Barta's bound for the Heisenberg model on an 18-site fragment of the honeycomb lattice

For 18 spins 1/2, H = Σ Sᵢ·Sⱼ over 21 bonds: 1–3, 2–4, 3–4, 3–6, 4–7, 5–6, 5–9, 6–10, 7–8, 7–11, 8–12, 9–13, 10–11, 10–14, 11–15, 12–16, 13–14, 14–17, 15–16, 15–18, 17–18. Bound the lowest energy E with total Sᶻ = 0, and the step from E to the lowest energy with Sᶻ = 1.

Bounds are rounded outwards (lower ones down, upper ones up) unless marked “about”. Errors and the step's range come from the printed bounds.

Rotating the sublattice {1,4,6,8,9,11,14,16,18} by π about z (Marshall) makes every exchange element −1/2, so E ≥ min Hψ/ψ for any ψ > 0 on the 48,620 configurations with 9 spins down. By Lieb–Mattis the ground state has spin (9 − 9)/2 = 0, so E is its energy. If a counts antiparallel bonds, ψ = 1 has Hψ/ψ = 5.25 − a. As a is at most 21 and averages 21×2×9×9/(18×17) = 189/17, −15.75 ≤ E ≤ −5.867.

Take ψ = tᵃ with t = 1.36. Exchanging an antiparallel bond's spins adds −½t^(the change in a) to the diagonal energy. The worst configuration at each a:
a | configurations | down spins of the worst | Hψ/ψ
21 | 2 | {2,3,5,7,10,12,13,15,17} | −5.25 − ½(7t⁻² + 6t⁻³ + 8t⁻⁴) ≥ −9.505
19 | 18 | {1,4,5,7,10,12,13,15,17} | −4.25 − ½(3 + 2t⁻¹ + 7t⁻² + 4t⁻³ + 3t⁻⁴) ≥ −9.612
18 | 80 | {1,2,6,7,9,10,12,15,17} | −3.75 − ½(5 + 2t⁻¹ + 6t⁻² + 3t⁻³ + 2t⁻⁴) ≥ −9.496
17 | 244 | {2,3,5,7,11,12,13,15,17} | −3.25 − ½(t⁴ + 6t⁻¹ + 9t⁻² + t⁻⁴) ≥ −9.746
16 | 760 | {3,4,6,7,9,12,14,15,17} | −2.75 − ½(2t² + 4 + 3t⁻¹ + 5t⁻² + 2t⁻³) ≥ −9.452
15 | 2056 | {1,2,5,7,11,12,13,15,17} | −2.25 − ½(t⁴ + t² + t + 2 + 5t⁻¹ + 5t⁻²) ≥ −9.756
14 | 3756 | {1,2,6,9,10,11,12,15,17} | −1.75 − ½(t⁴ + 2t² + 4 + 4t⁻¹ + 3t⁻²) ≥ −9.592
13 | 6208 | {1,2,5,7,9,11,12,15,17} | −1.25 − ½(t⁴ + t³ + 2t² + t + 2 + 3t⁻¹ + 3t⁻²) ≥ −9.662
12 | 7988 | {1,2,7,9,10,11,12,14,17} | −0.75 − ½(2t⁴ + 2t² + t + 4 + t⁻¹ + 2t⁻²) ≥ −9.609
11 | 8308 | {1,4,5,7,9,11,15,16,17} | −0.25 − ½(t⁴ + 2t³ + 2t² + 2t + 3 + t⁻²) ≥ −9.456
10 | 7544 | {1,2,9…15} | 0.25 − ½(2t⁴ + t³ + 3t² + t + 1 + t⁻¹ + t⁻²) ≥ −9.022
9 | 5728 | {2,4,5,7,9,11,15,16,17} | 0.75 − ½(2t⁴ + 2t³ + 2t² + 2t + t⁻²) ≥ −8.667
8 | 3520 | {2,3,4,6,10,12,13,14,16} | 1.25 − ½(2t⁴ + 3t³ + 3t²) ≥ −8.719
7 | 1664 | {1,3,6,8,10,12,13,14,16} | 1.75 − ½(2t⁴ + 4t³ + t²) ≥ −7.627
6 | 556 | {2,4,7…11,13,14} | 2.25 − ½(3t⁴ + t³ + 2t²) ≥ −5.989
5 | 150 | {5…11,13,14} | 2.75 − ½(3t⁴ + t³ + t²) ≥ −4.565
4 | 36 | {1…7,10,11} | 3.25 − ½(2t⁴ + t³ + t²) ≥ −2.354
3 | 2 | {1,3,5,6,9,10,13,14,17} | 3.75 − ½(2t⁴ + t²) ≥ −0.596
So E ≥ −9.756. Raising t worsens the row a = 15, and lowering it a = 17. Numerically, those values of a hold 17% and 15% of the true state's weight.

For comparison, H is the sum of the stars of 1, 2 and 3 bonds around {1,4,6,8,9,11,14,16,18}, with the minima −(1 + 2)/4, −(2 + 2)/4 and −(3 + 2)/4, so E ≥ −0.75 − 4×1 − 4×1.25 = −9.75.

The eigenvector certifies −8.61317 ≤ E ≤ −8.61316. Barta's and Rayleigh's bounds, each optimized, with parameters counted after symmetry and errors relative to that upper end:
  tᵃ (1 parameter, 0.1 s): −9.747 (13%) and −8.147 (5.4%)
  a factor per bond (12 parameters, 0.4 s): −9.350 (8.6%) and −8.319 (3.4%)
  + pairs at distance 2 (28 parameters, 0.8 s): −9.220 (7.0%) and −8.428 (2.1%)
  + all pairs (72 parameters, 7 s): −8.938 (3.8%) and −8.559 (0.63%)
Rayleigh's best t is about 1.570, and at its unrounded value Barta's bound is about −14.3.

With 8 spins down, such functions give [−8.702, −8.222]. So by them alone the singlet–triplet gap lies between −8.702 + 8.559 = −0.143 and −8.222 + 8.938 = 0.716, which doesn't even show its sign. That sector's eigenvector certifies [−8.26449, −8.26448], and the two eigenvectors narrow the difference to [0.34867, 0.34869].